Is there a bond in the 7iσ state of NH⁷⁺?

An electron in ℝ³ has H = −½Δ − 7/r_A − 1/r_B in atomic units, with A and B fixed R apart. In ξ = (r_A+r_B)/R and η = (r_B−r_A)/R, the level that becomes 7i in the united atom, 7iσ, has axial angular momentum m = 0, no node in ξ and 6 nodes in η. With its energy E(R), does W = E + 7/R have a well, or dip under its limit at infinite R?

Bounds are rounded outwards (lower ones down, upper ones up), with the well's depth rounded down.

The levels 1sσ, 2pσ, … differ only in η nodes and never cross. At large R the first 6 go to A's n = 1 to 6, so 7iσ ends at −1/2 on B (in a tie B's state is lower, as it feels the larger neighbour), with n = 1 and parabolic numbers n₁ = 0, n₂ = 0. There W ≈ −1/2 − 441/(4R⁴) (uncertified), which attracts at long range through the induced dipole.

With E = −2p²/R², 2r_Ar_B(H−E) is the sum of X = −∂(ξ²−1)∂ + p²(ξ²−1) − 8Rξ on ξ > 1 and Y = −∂(1−η²)∂ + p²(1−η²) − 6Rη on |η| < 1. X's lowest eigenvalue α and Y's seventh β grow with p and cancel at the level, so 7iσ lies above a trial energy exactly when α + β > 0 there. On Laguerre and Legendre series, X and Y are diagonal plus a sum of squares. Dropping the squares beyond a cut gives exact floors under α and β, and zeroing the coefficients beyond it gives ceilings.
An uncertified scan of the curve suggests three distances, and their energies the trial value W = −0.50003, where p² = 3.5R + 0.250015R²:
R = 30, p² ≈ 330.01: α ≥ −210 and β ≥ 212, so α + β ≥ 2.
R = 40, p² ≈ 540.02: α ≤ −279.8254 and β ≤ 279.8244, so α + β ≤ −0.001.
R = 50, p² ≈ 800.04: α ≥ −349.8594 and β ≥ 349.8605, so α + β ≥ 0.0011.
So W is under −0.50003 at 40 but above it at 30 and 50, and has a minimum between. Shorter cuts at N Laguerre and L Legendre terms show how many that takes:
N | L | W(30) ≥ | W(40) ≤ | W(50) ≥ | well? | time
2 | 20 | −0.503958 | −0.455326 | −2.703660 | undecided | 9 ms
2 | 23 | −0.495441 | −0.500008 | −0.906686 | undecided | 10 ms
2 | 26 | −0.490787 | −0.500008 | −0.501167 | undecided | 10 ms
3 | 26 | −0.489839 | −0.500043 | −0.500020 | yes | 9 ms
3 | 29 | −0.489757 | −0.500043 | −0.500020 | yes | 10 ms
4 | 32 | −0.489754 | −0.500043 | −0.500018 | yes | 10 ms

Closer triples narrow it. W(32) is at least 0.010 under W(30) and 2.2×10⁻⁵ under W(34). W(32) is at least 0.00017 under W(31.8) and 2.6×10⁻⁶ under W(32.2). W(31.84) is at least 7.4×10⁻⁵ under W(31.82) and 2.7×10⁻⁷ under W(31.86). So a minimum lies within 0.02 of 31.84, where W ≤ −0.500108.

Here are more enclosures along 7iσ. The kinetic energy T, and W's slope, which the virial theorem gives as −(W+T)/R from unrounded values, are uncertified.
R | E | W + 1/2 | T | slope
19 | [−0.762, −0.761] | [0.106, 0.108] | 0.634 | −0.013
25 | [−0.7347, −0.7346] | [0.0453, 0.0454] | 0.661 | −0.0083
32 | [−0.718857, −0.718856] | [−0.000107, −0.000106] | 0.500 | 1.3×10⁻⁵
40 | [−0.675044, −0.675043] | [−0.000044, −0.000043] | 0.500 | 4.3×10⁻⁶
51 | [−0.637272, −0.637271] | [−0.000018, −0.000016] | 0.500 | 1.3×10⁻⁶
60 | [−0.616676, −0.616675] | [−0.000010, −0.000008] | 0.500 | 5.7×10⁻⁷

The product RE falls as R grows, so a floor under E at one R also bounds W a little way inwards. But that gives away about T times the relative length of each step, and 1500 steps didn't prove a floor within the well's depth of its bottom.

So W reaches −0.500108 or less; no floor between the points is proved here. 7iσ is bound by at least 0.000108 hartree (0.0029 eV) against −1/2. Multiplying both charges by t, at R/t, multiplies E by t² and the repulsion by t³, so it stays bound for t < 1 + 0.000108×31.84/7, which is at least 1.00049.